Exactly solvable pieces for the mixed-spin (1, 1/2) Heisenberg model on the stacked triangular kagome lattice, J = (1, 1, 1, 1)

Spins 1 (A sites) and 1/2 (B sites) sit on the infinite stacked triangular kagome lattice (identical layers directly above each other). Its 3D cell has nine sites (A1 to A3, B1 to B6), and B5(0,−1,0) is B5 shifted by (0,−1,0) cells. Each cell's 27 bonds form four symmetry classes:
class 1, J₁ = 1: A1–B1, A1–B3, A1–B5(0,−1,0), A1–B6(0,−1,0), A2–B1, A2–B2, A2–B4, A2–B5, A3–B2, A3–B3, A3–B4(−1,0,0), A3–B6(−1,0,0) (in a layer, making sheets)
class 2, J₂ = 1: B1–B2, B1–B3, B2–B3, B4–B5, B4–B6, B5–B6 (in a layer, making triangles)
class 3, J₃ = 1: A1–A1(0,0,1), A2–A2(0,0,1), A3–A3(0,0,1) (between layers, making chains)
class 4, J₄ = 1: B1–B1(0,0,1), B2–B2(0,0,1), B3–B3(0,0,1), B4–B4(0,0,1), B5–B5(0,0,1), B6–B6(0,0,1) (between layers, making chains)
H = Σ J Sᵢ·Sⱼ counts each bond once, with ħ = 1. Bound the ground-state energy per site, e.

Decimal bounds are rounded outwards (lower ones down, upper ones up). Gaps and percentages come from the printed numbers.

Let cₖ be the mean of ⟨S·S⟩ over class k. The classes have 4/3, 2/3, 1/3 and 2/3 bonds per site, so e = (4/3)c₁ + (2/3)c₂ + (1/3)c₃ + (2/3)c₄. An operator inequality on a small piece, averaged over its symmetry copies, constrains c₁, c₂, c₃ and c₄ in any state. Minimizing e under such constraints gives a lower bound. A piece's sites are numbered as listed, and a sum of spins shares its letter with its quantum number.

Single bonds allow −1 ≤ c₁ ≤ 1/2 for spins 1/2 and 1, −3/4 ≤ c₂, c₄ ≤ 1/4 for spins 1/2 and 1/2 and −2 ≤ c₃ ≤ 1 for spins 1 and 1, so e ≥ −3, with the optimum c = (−1, −3/4, −2, −3/4).

Stars.
(a) On the six-arm star {A1, B1, B3, B5(0,−1,0), B6(0,−1,0), A1(0,0,1), A1(0,0,−1)}, K = S₂+…+S₇ and T = S₁+K give S₁·K = (1/2)T(T+1) − (1/2)K(K+1) − 1, with minimum −5 at (K, T) = (4, 3) (next −4 at (3, 2), then −3 at (2, 1)). Its bonds 1–2, 1–3, 1–4, 1–5 (class 1) and 1–6, 1–7 (class 3) give 4c₁ + 2c₃ ≥ −5, which the last optimum's −8 violates.
(b) On the six-arm star {B1, B2, B3, B1(0,0,1), B1(0,0,−1), A1, A2}, K = S₂+…+S₇ and T = S₁+K give S₁·K = (1/2)T(T+1) − (1/2)K(K+1) − 3/8, with minimum −5/2 at (K, T) = (4, 7/2) (next −2 at (3, 5/2), then −3/2 at (2, 3/2)). Its bonds 1–6, 1–7 (class 1), 1–2, 1–3 (class 2) and 1–4, 1–5 (class 4) give 2c₁ + 2c₂ + 2c₄ ≥ −5/2, which the last optimum's −5 violates.
By (a) and (b), e = (1/6)(4c₁ + 2c₃) + (1/3)(2c₁ + 2c₂ + 2c₄) ≥ −5/6 − 5/6 = −5/3, now at c = (−1/2, −1/4, −3/2, −1/2).

Simplices gain nothing, as c = (−1/2, −1/4, −3/2, −1/2) still satisfies both inequalities kept for these pieces: 2c₁ + c₂ ≥ −7/4, from equal weights on the triangle {B1, B2, A2}; and 3c₂ ≥ −3/4, from equal weights on the triangle {B1, B2, B3}.

Complete multipartite pieces gain nothing, as c = (−1/2, −1/4, −3/2, −1/2) still satisfies all 3 inequalities kept for these pieces, which aren't listed here.

Pieces with weighted inner bonds.
(c) On the 5-site piece {B1, B1(0,0,1), B1(0,0,−1), B3, A1}, K = S₄+S₅, L = S₂+S₃+K and T = S₁+L give 3S₁·L + S₄·S₅ = (3/2)T(T+1) − (3/2)L(L+1) + (1/2)K(K+1) − 5/2, with minimum −19/4 at (K, L, T) = (1/2, 3/2, 1) and (3/2, 5/2, 2) (next −13/4 at (1/2, 1/2, 0) and (3/2, 3/2, 1)). Its bonds 1–5, 4–5 (class 1), 1–4 (class 2) and 1–2, 1–3 (class 4), counted with their weights, give 4c₁ + 3c₂ + 6c₄ ≥ −19/4, which the last optimum's −23/4 violates.
(d) On the 7-site piece {A1, A1(0,0,1), A1(0,0,−1), B1, B3, B5(0,−1,0), B6(0,−1,0)}, K = S₄+S₅, L = S₆+S₇, M = S₂+S₃+K+L and T = S₁+M give S₁·M + S₆·S₇ + S₄·S₅ = (1/2)T(T+1) − (1/2)M(M+1) + (1/2)L(L+1) + (1/2)K(K+1) − 5/2, with minimum −9/2 at (K, L, M, T) = (0, 0, 2, 1), (0, 1, 3, 2) and (1, 1, 4, 3) (next −7/2), up to swapping like groups of sites. Its bonds 1–4, 1–5, 1–6, 1–7 (class 1), 4–5, 6–7 (class 2) and 1–2, 1–3 (class 3) give 4c₁ + 2c₂ + 2c₃ ≥ −9/2, which the last optimum's −11/2 violates.
(e) On the 7-site piece {B1, B1(0,0,1), B1(0,0,−1), B2, A2, B3, A1}, K = S₄+S₅, L = S₆+S₇, M = S₂+S₃+K+L and T = S₁+M give 3S₁·M + S₆·S₇ + S₄·S₅ = (3/2)T(T+1) − (3/2)M(M+1) + (1/2)L(L+1) + (1/2)K(K+1) − 31/8, with minimum −13/2 at (K, L, M, T) = (1/2, 1/2, 2, 3/2), (1/2, 3/2, 3, 5/2) and (3/2, 3/2, 4, 7/2) (next −5), up to swapping like groups of sites. Its bonds 1–5, 1–7, 4–5, 6–7 (class 1), 1–4, 1–6 (class 2) and 1–2, 1–3 (class 4), counted with their weights, give 8c₁ + 6c₂ + 6c₄ ≥ −13/2, which the last optimum's −17/2 violates.
The new optimum also rests on a piece of an earlier kind.
(f) On the four-arm star {B1, B1(0,0,1), B1(0,0,−1), A1, A2}, K = S₂+S₃+S₄+S₅ and T = S₁+K give S₁·K = (1/2)T(T+1) − (1/2)K(K+1) − 3/8, with minimum −2 at (K, T) = (3, 5/2) (next −3/2 at (2, 3/2), then −1 at (1, 1/2)). Its bonds 1–4, 1–5 (class 1) and 1–2, 1–3 (class 4) give 2c₁ + 2c₄ ≥ −2, which the last optimum's −2 just meets.
By (f), (c), (d) and (e), e = (1/9)(2c₁ + 2c₄) + (1/27)(4c₁ + 3c₂ + 6c₄) + (1/6)(4c₁ + 2c₂ + 2c₃) + (1/27)(8c₁ + 6c₂ + 6c₄) ≥ −2/9 − 19/108 − 3/4 − 13/54 = −25/18, now at c = (−1/2, 1/12, −4/3, −1/2).

Trial states give upper bounds.
Put B1, B2, B3, B4, B5 and B6 down and A1, A2 and A3 up, reversing with each step along the third axis. Then 12 of 12, 0 of 6, 3 of 3 and 6 of 6 bonds are antiparallel, so c = (−1/2, 1/4, −1, −1/4) and e ≤ −1.
On each antiparallel bond, with i up and j down, now apply exp(−2iθ SˣᵢSʸⱼ), and write s = sin θ, u = cos θ. These gates commute, and a partner of spin S shortens a site's mean spin by u^(2S). Summing 2S over a site's partners gives m = 8 (A1, A2, A3) and 6 (B1, B2, B3, B4, B5, B6). With g = uᵐ⁻¹, a gated bond's ⟨S·S⟩ is multiplied by gᵢgⱼ + s(gᵢ + gⱼ), and any other's by u^(2S) for each partner that its ends don't share:
  c₁ = −(1/2)u¹² − (1/2)su⁵ − (1/2)su⁷
  c₂ = (1/4)u⁸
  c₃ = −u¹⁴ − 2su⁷
  c₄ = −(1/4)u¹⁰ − (1/2)su⁵
At s = 0.16, c ≈ (−0.5760, 0.2254, −1.1262, −0.2946) and e ≤ −1.1895.

Each row keeps the pieces above it, except in the last column. Gaps run from the exact fractions above to the −1.1895 of the gated state, relative to its magnitude.
pieces added | inequalities kept for these pieces (the strongest for each left side) | e ≥ | gap | e ≥ from these and single bonds
single bonds | 8 | −3.0000 | 152% | −3.0000
stars | 21 | −1.6667 | 40% | −1.6667
simplices | 2 | −1.6667 | 40% | −2.3334
complete multipartite pieces | 3 | −1.6667 | 40% | −2.3334
pieces with weighted inner bonds | 42 | −1.3889 | 17% | −1.4167
The last column also rests on:
  2c₁ + 2c₂ ≥ −5/2, from equal weights on the square {B1, B3, B2, A1} (opposite corners first)
  2c₁ + c₃ + c₄ ≥ −15/4, from equal weights on the square {B1, A1(0,0,1), B1(0,0,1), A1} (opposite corners first)
  for simplices, e = (1/3)c₃ + (2/3)c₄ + (2/3)(2c₁ + c₂) ≥ −2/3 − 1/2 − 7/6 = −7/3
  for complete multipartite pieces, e = (1/3)c₄ + (1/3)(2c₁ + 2c₂) + (1/3)(2c₁ + c₃ + c₄) ≥ −1/4 − 5/6 − 5/4 = −7/3
  for pieces with weighted inner bonds, e = (1/6)(−c₂) + (1/18)(4c₁ + 3c₂ + 6c₄) + (1/6)(4c₁ + 2c₂ + 2c₃) + (1/18)(8c₁ + 6c₂ + 6c₄) ≥ −1/24 − 19/72 − 3/4 − 13/36 = −17/12
Of the inequalities kept in all rows together, 58 aren't printed above, as no bound in the table needs them.

So −1.3889 ≤ e ≤ −1.1895. The gated state leaves slack 0.2588 in (f), 1.3546 in (c), 0.3944 in (d) and 1.4768 in (e). Multiplied by 1/9, 1/27, 1/6 and 1/27, that is 14.4%, 25.2%, 33.0% and 27.4% of the gap of 0.1994. With e ≤ −1.1895, single bonds and the lettered inequalities force c₁ ≤ 0.287; c₃ ≤ −0.068.

Varying J₂ alone also uses:
  3c₂ ≥ −3/4, as above
  5c₂ + 4c₄ ≥ −11/4, from weights 2 (1–2, 1–3, 1–4, 1–5) and 1 (4–5) on the 5-site piece {B1, B1(0,0,1), B1(0,0,−1), B2, B3}
The bound is then a broken line:
J₂ | optimal c | e ≥
0 to 1/2 | (−3/4, 1/4, −1, −1/4) | −3/2 + (1/6)J₂
1/2 to 5/4 | (−1/2, 1/12, −4/3, −1/2) | −13/9 + (1/18)J₂
5/4 to 25/16 | (−13/40, −3/20, −29/20, −1/2) | −5/4 − (1/10)J₂
25/16 to 2 | (−11/32, −1/4, −21/16, −3/8) | −55/48 − (1/6)J₂